Raising a lower bound with T1 and T2 operators, a few at a time: 7 electrons in 5 orbitals of the radical [CH2]SO

The radical CH₃OS (SMILES [CH2]SO). Bond lengths in Å: C–S 1.66; S–O 1.69. We keep 7 electrons in 5 atom-centred combinations of ROHF/6-31G* orbitals of the doublet, and freeze the other 26. They are 1 = sp(S→O), 2 = sp(O→S), 3 = p(O), 4 = p(S), 5 = p(C).

Let a_p and b_p remove an up and a down electron from orbital p, and E_pq = a_p†a_q + b_p†b_q. Then H = Σ h_pq E_pq + ½ Σ (pq|rs) (E_pq E_rs − δ_qr E_ps) is defined by these rounded integrals, with h_pq = h_qp and (pq|rs) = (qp|rs) = (rs|pq). Any others are set to zero. That can drop small repulsion integrals, apart from their mean field, which we add to h. With that and the rounding, this H is only a model of the active space. Energies are in millihartree.
h11 = −2704, h22 = −3647, h33 = −3209, h44 = −2400, h55 = −1839, h12 = −404, h13 = 6, h14 = −20, h15 = −37, h23 = −3, h24 = −11, h34 = −88, h35 = 6, h45 = −88
(11|11) = 557, (11|22) = 432, (11|33) = 352, (11|44) = 449, (11|55) = 273, (22|22) = 937, (22|33) = 734, (22|44) = 313, (22|55) = 218, (33|33) = 766, (33|44) = 276, (33|55) = 201, (44|44) = 481, (44|55) = 273, (55|55) = 557
(12|12) = 20, (13|13) = 6, (14|14) = 34, (15|15) = 2, (23|23) = 61, (34|34) = 2, (45|45) = 4
(11|12) = 36, (11|14) = 4, (11|15) = −8, (11|25) = −3, (11|34) = 8, (11|35) = −2, (22|12) = 21, (22|13) = −3, (22|14) = 6, (22|15) = −8, (22|23) = 4, (22|25) = 4, (22|34) = 7, (22|35) = 2, (33|12) = 4, (33|13) = −2, (33|14) = 4, (33|15) = −5, (33|23) = 4, (33|25) = 4, (33|35) = 3, (44|12) = 10, (44|14) = 3, (44|15) = −2, (44|25) = −2, (44|35) = −2, (44|45) = 3, (55|13) = −4, (55|14) = 3, (55|23) = −3, (55|25) = 6, (55|45) = 4
(12|15) = −2, (12|34) = 5, (13|14) = 7, (13|23) = 5, (13|24) = 2, (14|23) = 10, (23|24) = 3

E₀ is the lowest energy of this finite-basis H for 7 electrons with total spin 1/2. ⟨H⟩ is linear in the moments γ_pq = ⟨E_pq⟩ and Γ(pq|rs) = ⟨E_pq E_rs⟩ − δ_qr γ_ps, the spin-free one- and two-electron reduced density matrices (RDMs). As H is real, we can take the state to be real, with γ_pq = γ_qp and Γ(pq|rs) = Γ(rs|pq) = Γ(qp|sr). Minimizing ⟨H⟩ over all values of the moments that meet a chosen set of necessary conditions is a semidefinite program, and gives a lower bound (the variational 2-RDM method, or bootstrap).

Our operators are the excitations E_pq, the triplet excitations M_pq = √6 b_p†a_q, the singlet pairs S_pq = b_q a_p + b_p a_q, the triplet pairs T_pq = √6 a_q a_p, the hole pairs S† and T†, and c_p = √2 a_p and c†. The square roots only clear fractions. Averaging a state over all directions of its spin leaves γ and Γ unchanged, so we always do so, for trial states too. Then γ and Γ determine the averages of our operators' products, through ⟨a_p†a_q⟩ = γ_pq/2, ⟨a_p†b_r†b_s a_q⟩ = [2Γ(pq|rs) + Γ(ps|rq)]/6 and ⟨a_p†a_r†a_s a_q⟩ = [Γ(pq|rs) − Γ(ps|rq)]/6, and the same with a and b exchanged.

The N-representability conditions that we impose are:
- Sum rules, two for the number of electrons and one for the total spin: Σ γ_pp = 7, Σ_r Γ(pq|rr) = 6γ_pq and Σ Γ(pq|qp) = −12.
- The square O†O has ⟨O†O⟩ ≥ 0 for every real combination O of the operators in a chosen basis, so that their moment matrix ⟨A†B⟩ is positive semidefinite. It has a block for each type of operator, and the constant 1 counts as type E. Complete blocks give the P (S, T), Q (S†, T†) and G (E, M) conditions.

For a cubic operator O, the three-body terms cancel in the anticommutator {O†, O} = O†O + OO†, which we take as its square. So ⟨{O†, O}⟩ ≥ 0 is one more condition on the same moments (Erdahl). Cubic operators in the basis get blocks of their own, with entries ⟨{A†, B}⟩. The blocks Ec and Ma hold the products E_pq c_r (spin 1/2) and M_pq a_r (spin 3/2), and if complete they give the T2 condition. Sc and Ta hold S_pq c_r (spin 1/2) and T_pq a_r (spin 3/2), and give T1. Not all are independent, as S_pq c_r + S_qr c_p + S_rp c_q = 0.

This H is small enough to diagonalize, so we do that first. To make a trial state, we take the main kets of the exact lowest state, and optimize and round their amplitudes. This trial state, which we don't normalize, gives an upper bound. In its kets, pq creates the singlet pair a_p†b_q† + a_q†b_p†, pp creates a_p†b_p†, and a lone p creates a_p†.
ψ = 500|22 33 44 5⟩ + 404|12 33 44 5⟩ + 216|11 33 44 5⟩ − 173|22 33 55 4⟩ − 148|12 33 55 4⟩ + 95|22 33 44 1⟩ − 83|11 33 55 4⟩ + 81|22 33 45 1⟩ − 80|11 33 44 2⟩ − 72|11 33 45 2⟩ + 51|22 44 55 3⟩ − 32|22 35 44 1⟩ + 29|12 44 55 3⟩ + 27|14 22 33 5⟩ − 25|11 22 33 5⟩ − 25|11 24 33 5⟩ + 25|22 33 55 1⟩ − 22|33 44 55 2⟩ − 21|11 33 55 2⟩ + 18|11 35 44 2⟩ − 13|11 22 44 5⟩ + 12|22 34 55 1⟩ + 11|11 44 55 3⟩ − 11|33 44 55 1⟩ − 10|11 22 33 4⟩ − 8|15 33 44 2⟩ − 7|11 22 34 5⟩ − 7|13 22 44 5⟩ + 6|11 23 44 5⟩ − 6|11 34 55 2⟩ + 5|11 22 55 4⟩ + 4|11 22 44 3⟩ + 3|22 44 55 1⟩
Its energy is U ≈ −12243.453, and its correlation energy, counted from the determinant of its most occupied natural orbitals, is 18.1. The orbitals hold 0.72, 1.33, 1.99, 1.86 and 1.09 electrons, each rounded separately. By the gap we mean U minus the lower bound, and by a gain or loss a rise or fall of the lower bound. We also use E₀ to judge our progress and decide when to stop.

We start with every linear and quadratic operator in the basis. The bound is then −12244.292.

At each step we look for single operators or small groups that would rule out the current minimizer, and shortlist them, mainly by cheap estimates that use ψ. We try each candidate by solving again, and keep the one that raises the bound most per operator. Those that we show or work through are picked afterwards: the winner, and a sample that favours large gains and violations. Choices are made before rounding, and ties or very near ties are broken arbitrarily. Gains, losses and computed bounds follow from the rounded gaps, so a very small gain or loss shows as zero. Moments, matrix entries, weights and other diagnostics are each rounded from unrounded values, so they can disagree in the last digits, or show as zero when small. Numbers are computed in floating point unless they are called proved. Proved bounds are rounded outwards, and the windows between them come from the printed numbers, as do percentages. By the minimizer we mean the optimal moments, taken near their analytic centre if they aren't unique.

Step 1. The gap is 0.839. We try 9 candidates, and show 7.
Gains from some candidates: M11a2, M21a2 and M21a5 → 0.002; M11a2, M21a2, M21a5, M51a5 and M52a5 → 0.013; M11a2, M21a2, M21a5 and M52a5 → 0.009; M14a5, M41a4, M44a5, M51a4 and M54a5 → 0.076; M14a5, M41a4, M44a5 and M54a5 → 0.010; S11c2, S15c2, S25c1, S45c2 and S55c2 → 0.033; S11c2, S15c2, S25c1 and S55c2 → 0.005.
A larger group can help where its members can't. So when progress is slow, we may also add many of a block's operators at once, and repeatedly drop those that the certificate needs least. Of the groups along the way that are small enough for one step (never over 14) and keep over 15% of the gain that the pruning starts with, we take the one that gains most per operator. Blocks that are hardly violated or lack fewer than four operators are left out. A dash means that the operators added gain too little to be worth pruning, or that pruning left no such group. In block Ec the pruning starts from only 64 of the missing operators.
block | lowest eigenvalue if complete | missing operators | gain from all | group left by pruning | its gain | per operator
Ec | −0.021 | 125 | 0.786 | – | – | –
Ma | −0.011 | 50 | 0.445 | M14a5, M41a4, M44a5, M51a4, M54a5 | 0.076 | 0.015
Sc | −0.023 | 50 | 0.439 | S11c2, S11c4, S11c5, S15c2, S22c1, S22c4, S24c1, S25c1, S45c2, S55c2 | 0.233 | 0.023
We keep S11c2, S11c4, S11c5, S15c2, S22c1, S22c4, S24c1, S25c1, S45c2 and S55c2.

The dual solution is a certificate: it writes ⟨H⟩ as the bound plus nonnegative terms, such as weighted squares. A term's slack is its value in ψ, so the slacks add up to the gap and show where the bound, or ψ, falls short. In a tight certificate, an operator's square can therefore have a large weight only if the operator nearly annihilates ψ. A certificate's split into squares isn't unique, so squares that we quote in different places can come from different splits. If a square averages to −v at the minimizer, forcing it up to zero should raise the bound by about kv²/2, where k is its stiffness. A new operator often gains more than that, since it allows other squares too. One extra solve gives the stiffness of every square: 1/k = gᵀ(∇²Φ)⁻¹g, where g is the gradient of that average with respect to the independent moments, and Φ = −μ Σ log det is the interior-point solver's barrier, summed over the blocks and scalar inequalities, at the central path's point with μ = gap/200.

Step 2. The gap is 0.606. We try 41 candidates, and show 8.
Terms with most slack, taking at most one from each block: the square of S24c1 + 0.98 S15c2 − 0.83 S25c1 + 0.66 S11c2 + … with weight 6.8 has 0.12; the square of E11 + 0.94 E21 − 0.55 E22 − 1.87 + … with weight 165 has 0.09; the square of M45 + 0.83 M42 − 0.82 M41 − 0.4 M51 + … with weight 20 has 0.08.
add | lowest eigenvector of the enlarged matrix | eigenvalue −v | eigenvector's square in ψ | k | kv²/2 | gain
S12c4 | 0.6 S12c4 − 0.5 S25c1 − 0.3 S11c4 − 0.3 S55c2 + … | −0.0011 | 0.0047 | 3500 | 0.002 | 0.002
S12c4, S15c4 | 0.6 S12c4 − 0.6 S11c4 − 0.3 S11c5 − 0.3 S22c4 + … | −0.0024 | 0.0051 | 4100 | 0.012 | 0.029
S12c4, S45c1 | 0.6 S12c4 − 0.4 S25c1 − 0.4 S11c4 − 0.3 S11c5 + … | −0.0025 | 0.0042 | 3900 | 0.012 | 0.014
S14c5 | 0.6 S15c2 − 0.5 S25c1 + 0.4 S24c1 + 0.08 S14c5 + … | −0.00077 | 0.0037 | 24000 | 0.007 | 0.014
S15c4 | 0.5 S15c2 + 0.4 S24c1 − 0.4 S25c1 − 0.08 S15c4 + … | −0.00094 | 0.0038 | 34000 | 0.015 | 0.019
S25c3 | 0.5 S15c2 − 0.5 S25c1 + 0.4 S24c1 + 0.025 S25c3 + … | −0.00071 | 0.0032 | 61000 | 0.015 | 0.017
S44c1 | 0.5 S24c1 + 0.5 S15c2 − 0.4 S25c1 − 0.015 S44c1 + … | −0.000086 | 0.0040 | 71000 | <0.001 | 0.001
S44c5 | 0.5 S24c1 + 0.4 S15c2 + 0.4 S11c2 + 0.009 S44c5 + … | −0.00022 | 0.0041 | 120000 | 0.003 | 0.005
We keep S15c4, which takes three electrons from sp(S→O), p(S) and p(C).

Step 3. The gap is 0.587. We try 41 candidates.
As a check, we then solve for each operator not yet in block Sc, with these gains: S11c3 → 0.000; S12c3 → 0.000; S12c4 → 0.010; S12c5 → 0.000; S13c2 → 0.004; S13c4 → 0.007; S13c5 → 0.007; S14c2 → 0.010; S14c3 → 0.001; S14c5 → 0.001; S15c3 → 0.017; S22c3 → 0.001; S22c5 → 0.000; S23c1 → 0.001; S23c4 → 0.007; S23c5 → 0.007; S24c3 → 0.001; S24c5 → 0.000; S25c3 → 0.017; S25c4 → 0.000; S33c1 → 0.016; S33c2 → 0.019; S33c4 → 0.008; S33c5 → 0.001; S34c1 → 0.010; S34c2 → 0.012; S34c5 → 0.001; S35c1 → 0.003; S35c2 → 0.003; S35c4 → 0.001; S44c1 → 0.005; S44c2 → 0.008; S44c3 → 0.001; S44c5 → 0.000; S45c1 → 0.001; S45c3 → 0.000; S55c1 → 0.000; S55c3 → 0.000; S55c4 → 0.000.
The best of these is also the best of our candidates. We keep S33c2, which takes three electrons from sp(O→S) and p(O).

Step 4. The gap is 0.568. We try 44 candidates, and show 7.
add | eigenvector | −v | in ψ | k | kv²/2 | gain
S12c4 | 0.5 S12c4 − 0.5 S11c4 − 0.3 S11c2 − 0.3 S11c5 + … | −0.0024 | 0.0048 | 4100 | 0.012 | 0.012
S14c2 | 0.5 S24c1 + 0.5 S14c2 + 0.5 S11c4 + 0.3 S11c2 + … | −0.0017 | 0.0034 | 7500 | 0.011 | 0.012
S14c5 | 0.6 S25c1 − 0.5 S15c2 + 0.4 S11c2 − 0.1 S14c5 + … | −0.00043 | 0.0026 | 4400 | <0.001 | 0.000
S15c3 | 0.6 S15c2 − 0.6 S25c1 − 0.4 S55c2 + 0.03 S15c3 + … | −0.00067 | 0.0027 | 39000 | 0.009 | 0.015
S33c4 | 0.5 S24c1 + 0.4 S11c2 + 0.4 S15c2 + 0.007 S33c4 + … | −0.00030 | 0.0032 | 140000 | 0.006 | 0.008
S34c1 | 0.5 S15c2 + 0.4 S24c1 − 0.4 S25c1 − 0.02 S34c1 + … | −0.00051 | 0.0029 | 68000 | 0.009 | 0.011
S34c1, S35c1, S44c2 | 0.6 S11c2 + 0.5 S22c1 + 0.4 S55c2 − 0.3 S45c2 + … | −0.0030 | 0.0018 | 9100 | 0.041 | 0.050
We keep S34c1, S35c1 and S44c2. The new certificate has S44c2 in the square of S11c2 + 0.81 S22c1 + 0.51 S55c2 + 0.12 S44c2 + …, with weight 6.9, and its cross terms with S44c2 supply 6.4 of the coefficient 34 of Γ(14|14) in ⟨H⟩.

Step 5. The gap is 0.518. We try 41 candidates, and show 7.
Slack in each block or other part of the certificate, leaving out any that rounds to zero: E 0.14, M 0.12, S† 0.09, T† 0.05, Sc 0.12.
add | eigenvector | −v | in ψ | k | kv²/2 | gain
S12c4 | 0.5 S12c4 − 0.5 S11c2 − 0.4 S11c4 − 0.3 S22c1 + … | −0.0016 | 0.0036 | 5200 | 0.007 | 0.011
S13c5 | 0.6 S15c2 − 0.5 S25c1 + 0.4 S24c1 − 0.03 S13c5 + … | −0.00058 | 0.0025 | 64000 | 0.011 | 0.015
S14c2 | 0.5 S11c2 + 0.5 S14c2 + 0.4 S24c1 + 0.4 S22c1 + … | −0.0013 | 0.0025 | 8600 | 0.007 | 0.011
S14c3, S15c3, S22c5 | 0.6 S25c1 + 0.4 S55c2 − 0.3 S11c2 − 0.3 S24c1 + … | −0.0024 | 0.0028 | 770 | 0.002 | 0.024
S15c3 | 0.6 S15c2 − 0.5 S25c1 + 0.4 S24c1 + 0.03 S15c3 + … | −0.00058 | 0.0025 | 64000 | 0.011 | 0.015
S23c5 | 0.5 S15c2 − 0.5 S25c1 + 0.4 S24c1 − 0.024 S23c5 + … | −0.00056 | 0.0025 | 70000 | 0.011 | 0.014
S33c5 | 0.7 S11c2 + 0.6 S22c1 + 0.2 S15c2 + 0.006 S33c5 + … | −0.00013 | 0.0017 | 110000 | 0.001 | 0.002
We keep S13c5, which takes three electrons from sp(S→O), p(O) and p(C).

Step 6. The gap is 0.503. We try 35 candidates, and show 6.
Gains from some candidates: S12c4 → 0.011; S14c2 → 0.011; S22c5 → 0.005; S33c4 → 0.009; S55c1 → 0.001; S55c4 → 0.001.
We again add many operators at once and prune them. In block Ec the pruning starts from only 64 of the missing operators.
block | lowest eigenvalue if complete | missing operators | gain from all | group left by pruning | its gain | per operator
Ec | −0.0072 | 125 | 0.451 | – | – | –
Ma | −0.0049 | 50 | 0.237 | M11a2, M11a5, M12a5, M14a5, M21a2, M21a5, M32a5, M34a5, M41a2, M41a4, M42a4, M44a5, M52a5, M54a5 | 0.045 | 0.0032
Sc | −0.0060 | 34 | 0.103 | S12c4, S33c4 | 0.028 | 0.014
We keep S12c4 and S33c4.

At step 2 we also tried adding many operators at once and pruning them, but got no better small group. With 18 operators added, the bound is −12243.928 and the gap is 0.475. We stop here, after trying two more steps and undoing them, because they gain little per operator. The first one's best candidate, S55c1, would gain only 0.006. Adding many operators at once and pruning them gives no better small group.

To judge what completing one block would gain, we can add up kv²/2 over the negative eigenvectors that it would have at the last minimizer:
block | lowest eigenvalue | Σ kv²/2 | gain
Ec | −0.0060 | 0.70 | 0.423
Ma | −0.0033 | 0.15 | 0.212
Sc | −0.0028 | 0.059 | 0.075
Ta | 0.0048 | 0 | 0.000
Completing every cubic block would leave a gap of 0.039.

The sum-of-squares certificate for the conditions that we chose, rounded to rational numbers and verified in exact arithmetic, proves E₀ ≥ −12243.928. These are some of its main squares:
weight | operator | slack
179 | E11 + 0.93 E21 − 0.53 E22 − 1.77 + … | 0.080
91 | S22† + 0.83 S12† + 0.25 S11† + 0.04 S14† + … | 0.005
12 | M21 + 0.75 M11 − 0.73 M12 − 0.69 M22 + … | 0.038
9.3 | S11c2 + 0.8 S22c1 + 0.5 S15c2 + 0.46 S11c4 + … | 0.053
6.4 | S55c2 − 0.91 S15c2 + 0.85 S25c1 − 0.82 S24c1 + … | 0.052
1.5 | S12c4 − 0.79 S11c4 − 0.44 S25c1 − 0.44 S11c5 + … | 0.011
The operator S22† + 0.7 S12† puts an electron into the bonding combination of sp(O→S) and sp(S→O), φ2 + 0.7φ1 (where φ_p is orbital p), which already holds 1.98 electrons. So its square averages to only 0.029 in ψ, against 0.29 for S22† alone.
The operator M21 + 0.7 M11 puts an electron into the bonding combination of sp(O→S) and sp(S→O), φ2 + 0.7φ1, which already holds 1.98 electrons. So its square averages to only 0.046 in ψ, against 0.49 for M21 alone.
To see why S25c1 and S15c2 go together, note that S25c1|12 33 44 5⟩ = S15c2|12 33 44 5⟩ and S25c1|15 33 44 2⟩ = S15c2|12 33 44 5⟩. In ψ, |12 33 44 5⟩ and |15 33 44 2⟩ have amplitudes 404 and −8, so they cancel in S25c1 − 0.98 S15c2. Its square averages to 0.17 in ψ, against 0.53 for S25c1 alone.

With the trial state, we have proved −12243.928 ≤ E₀ ≤ −12243.452, a window of 0.476, or 2.6% of ψ's correlation energy. Our earlier diagonalization gave E₀ ≈ −12243.473, so the lower bound is off by 0.455 and the upper by 0.021.